A Delsarte–Yudin test of orthogonal simplices with 8 and 8 vertices as a ground state of −ln r on S¹³

N = 16 classical particles lie on the unit sphere in ℝ¹⁴, and r is the chord between two. The energy E sums −ln r over all 120 pairs, and E₀ is its minimum. The candidate is the vertices of regular simplices of 8 and 8 points, centred at 0 in mutually orthogonal subspaces.

Bounds are rounded outwards (lower ones down, upper ones up). Unlike other decimals, differences from a bound (also as percentages) use its printed value.

The simplices contain 56 pairs with inner product −1/7, and the other 64 pairs are orthogonal.

With t = x·y = 1 − r²/2, a pair has f(t) = −½ ln(2 − 2t). The zonal polynomials of S¹³ are P₁ = t, P₂ = (14t² − 1)/13, P₃ = (16t³ − 3t)/13, … Decimals are calculated from unrounded values, and then rounded.
t | partners n | f | P₂ | P₃
−1/7 | 7 | −0.4133393 | −5/91 | 131/4459
0 | 8 | −0.3465736 | −1/13 | 0
So E/N = ½ Σ n f = −2.832982. The candidate's structure factors S_k = 1 + Σ n P_k are S₁ = 0, S₂ = 0, S₃ = 768/637, so it's a 2-design. Any configuration's S_k are sums of squares, and for h = Σ c_k P_k,
2E/N = 16c₀ − h(1) + Σ n (f − h) + Σ_(k≥1) c_k S_k.
A bound needs h ≤ f and c₁, c₂, … ≥ 0.

Interpolating f at its own −1/7, −1/7, 0, 0 gives Newton coefficients −0.4133393, 0.4375, 0.2090191, 0.1362323, and h = −0.3288634 + 0.5255436 P₁ + 0.2302325 P₂ + 0.1106888 P₃. It proves E₀/N ≥ −2.89971, and misses the candidate by (c₃S₃)/2 ≈ 0.0667.

In an ideal 2-design, the 15 partners would have Σt = −1, Σt² = 1/7. Radau quadrature puts them at −1 and the root of 49t + 3, with weights 0.09, 14.91. The divided differences of f at −1, −3/49, −3/49 are
order 0: −0.6931472, −0.3762853, −0.3762853
order 1: 0.3375268, 0.4711538
order 2: 0.1423419
Newton's products expand as
t + 1 = 1 + P₁
(t + 1)(t + 3/49) = 13/98 + (52/49) P₁ + (13/14) P₂
So h = −0.3367383 + 0.4885835 P₁ + 0.1321746 P₂. The slack f − h = (t + 1)(t + 3/49)² f⁽³⁾(ξ)/6 is nonnegative, like every derivative of f. Hence E₀/N ≥ (16c₀ − h(1))/2 ≈ (16 × (−0.3367383) − 0.28402)/2, and
−2.83592 ≤ E₀/N ≤ −2.83298.

These bounds differ by 0.00294, which is 0.77% of the 0.383 saved over random positions. Of the slack, 54.7% comes from t = −1/7 and 45.3% from t = 0. The best of 100 numerical descents has the candidate's energy, to 0.01% of the gap, so its optimality is left open here.

Lower degrees give −2.8414 (degree 1, contacts at −0.067).